A donor with three different masses

The masses along x, y and z are 1, 1.25 and 10. In effective atomic units H = ½p_x² + 0.4p_y² + 0.05p_z² − 1/r. Enclose E, the second level with even parity under x → −x, odd parity under y → −y and odd parity under z → −z, in the 3D continuum.

Bounds are rounded outwards (lower ones down, upper ones up). Gaps and percentages come from the printed numbers.

Lowering every inverse mass to 0.1 leaves a Coulomb level with n = 4, so E ≥ −1/(2·0.1·4²) ≥ −0.31250.

To prove E ≥ ε, show that H − ε has at most one negative eigenvalue. For a share t of the kinetic energy, write H − ε = [t(p² + λ²)/2 − 1/r] + W. The bracket is diagonal in the Sturmians, which are Coulomb functions with the common exponent λ and ⟨1/r⟩ = 1. Its entries are tλn − 1, with n = radial nodes + ℓ + 1, so only the first few are negative. W is a sum of squares ‖Xψ‖². Projecting each Xψ on a few Sturmians can only lower it, and leaves a finite matrix (Bazley–Fox).

Take t = 0.1, λ = 1.6 and ε = −0.12801, so that W = 0.45p_x² + 0.35p_y² + 0.00001. Drop the last term, which is positive. Let c₁ to c₈ be ψ's coefficients on (nℓ, abs(m)) = (3d, 1), (4d, 1), (5d, 1), (5g, 3), (5g, 1), (6d, 1), (6g, 3), (6g, 1). The bracket is nonnegative on all others, and on these it gives
  −0.52c₁² − 0.36c₂² − 0.2c₃² − 0.2c₄² − 0.2c₅² − 0.04c₆² − 0.04c₇² − 0.04c₈².
Projected on n ≤ 5, the term in p_x² adds
  0.3000(c₁ + (2√6/15)c₂ − (√21/21)c₃ − √2 c₄ + (√14/7)c₅ − (√14/35)c₆ − (√5/5)c₇ + (√35/35)c₈)²
  + 0.2880(c₂ − (√21/14)c₆ − (√30/4)c₇ + (√210/28)c₈)².
The term in p_y² adds
  0.7093(c₁ + (17√6/114)c₂ − 0.1149c₃ + (25√2/76)c₄ + 0.5275c₅ − (2√14/133)c₆ + (5√5/76)c₇ + 0.1668c₈)²
  + 0.7516(c₂ + (9√14/119)c₃ − (√3/102)c₄ − (√21/238)c₅ − (4√21/119)c₆ + (5√30/68)c₇ + 0.4567c₈)²
  + 0.5082(c₃ − (√42/108)c₄ − (√6/36)c₅ + (√6/4)c₆ − (√105/54)c₇ − (√15/18)c₈)²
  + 0.3111(c₄ + (√10/10)c₇)²
  + 0.3111(c₅ + (√10/10)c₈)²
  + 0.2800(c₆)²
  + 0.2800(c₇)²
  + 0.2800(c₈)².
The sum has the diagonal 0.489, 0.806, 0.392, 0.867, 0.397, 0.485, 1.03, 0.557. Eliminating c₈ down to c₁ gives the pivots 0.557, 1.02, 0.426, 0.333, 0.750, 0.174, −0.056, 0.235. With only one negative pivot, E ≥ −0.12801.

Now every square is projected on n ≤ N + 1 and ℓ ≤ max ℓ + 1. The upper bound is Rayleigh–Ritz's on n ≤ N, with its own λ, and both are checked in interval arithmetic.
N | max ℓ | functions | λ | t | lower | upper | gap/binding | seconds, given λ
4 | 3 | 2 | 1.6 | 0.098 | −0.128 | −0.058 | 0.83 | 0.02
5 | 4 | 5 | 1.5 | 0.098 | −0.112 | −0.064 | 0.57 | 0.02
7 | 6 | 14 | 1.5 | 0.085 | −0.097 | −0.0770 | 0.24 | 0.02
9 | 8 | 30 | 1.2 | 0.099 | −0.0877 | −0.0819 | 0.069 | 0.04
12 | 11 | 70 | 1.2 | 0.099 | −0.08489 | −0.08390 | 0.012 | 0.03
16 | 12 | 154 | 1.5 | 0.075 | −0.08453 | −0.08429 | 0.0028 | 0.05
22 | 14 | 336 | 1.5 | 0.075 | −0.084441 | −0.084388 | 6.3e-4 | 0.2
30 | 17 | 672 | 1.2 | 0.099 | −0.084422 | −0.084410 | 1.4e-4 | 0.7
The binding energy obeys 0.084410 ≤ −E ≤ 0.084422, and relative gaps use its lower end. The earlier lower bounds fall short of the best upper one by 270% (heaviest mass) and 52% (the worked projection).

At N = 16 and ε = −0.08453, W = 0.4625p_x² + 0.3625p_y² + 0.0125p_z² + 0.000155. Without the term in p_x², the bound is −0.119; without p_y², the bound is −0.23; without p_z², the bound is −0.0931.

Keeping only the lowest angular momenta, at N = 16 and the same λ, with t searched afresh:
max ℓ | its weight in ψ at N = 30 (uncertified) | lower | upper
2 | 0.6914 | −0.113 | −0.059
4 | 0.1987 | −0.100 | −0.073
6 | 0.0756 | −0.0910 | −0.0801
8 | 0.0251 | −0.0863 | −0.0829
10 | 0.0070 | −0.08487 | −0.08397

The best Ritz function's moments (uncertified) are ⟨1/r⟩ ≈ 0.169, ⟨x²⟩ ≈ 12.3, ⟨y²⟩ ≈ 32.5, ⟨z²⟩ ≈ 18.2, ⟨p_x²⟩ ≈ 0.0298, ⟨p_y²⟩ ≈ 0.103 and ⟨p_z²⟩ ≈ 0.565.

Other levels, bounded the same way:
sector | level | lower | upper | level − E ≥ | ≤
even in x, even in y, even in z | 1 | −1.00663 | −1.00641 | −0.92222 | −0.92198
even in x, even in y, odd in z | 1 | −0.421958 | −0.421917 | −0.337548 | −0.337495
even in x, odd in y, even in z | 1 | −0.201792 | −0.201772 | −0.117382 | −0.117350
even in x, odd in y, odd in z | 1 | −0.133152 | −0.133143 | −0.048742 | −0.048721

Varying the mass along z:
mass along z | binding at least | at most
3 | 0.054202 | 0.054203
7 | 0.074619 | 0.074626
10 | 0.084410 | 0.084422
14 | 0.09402 | 0.09427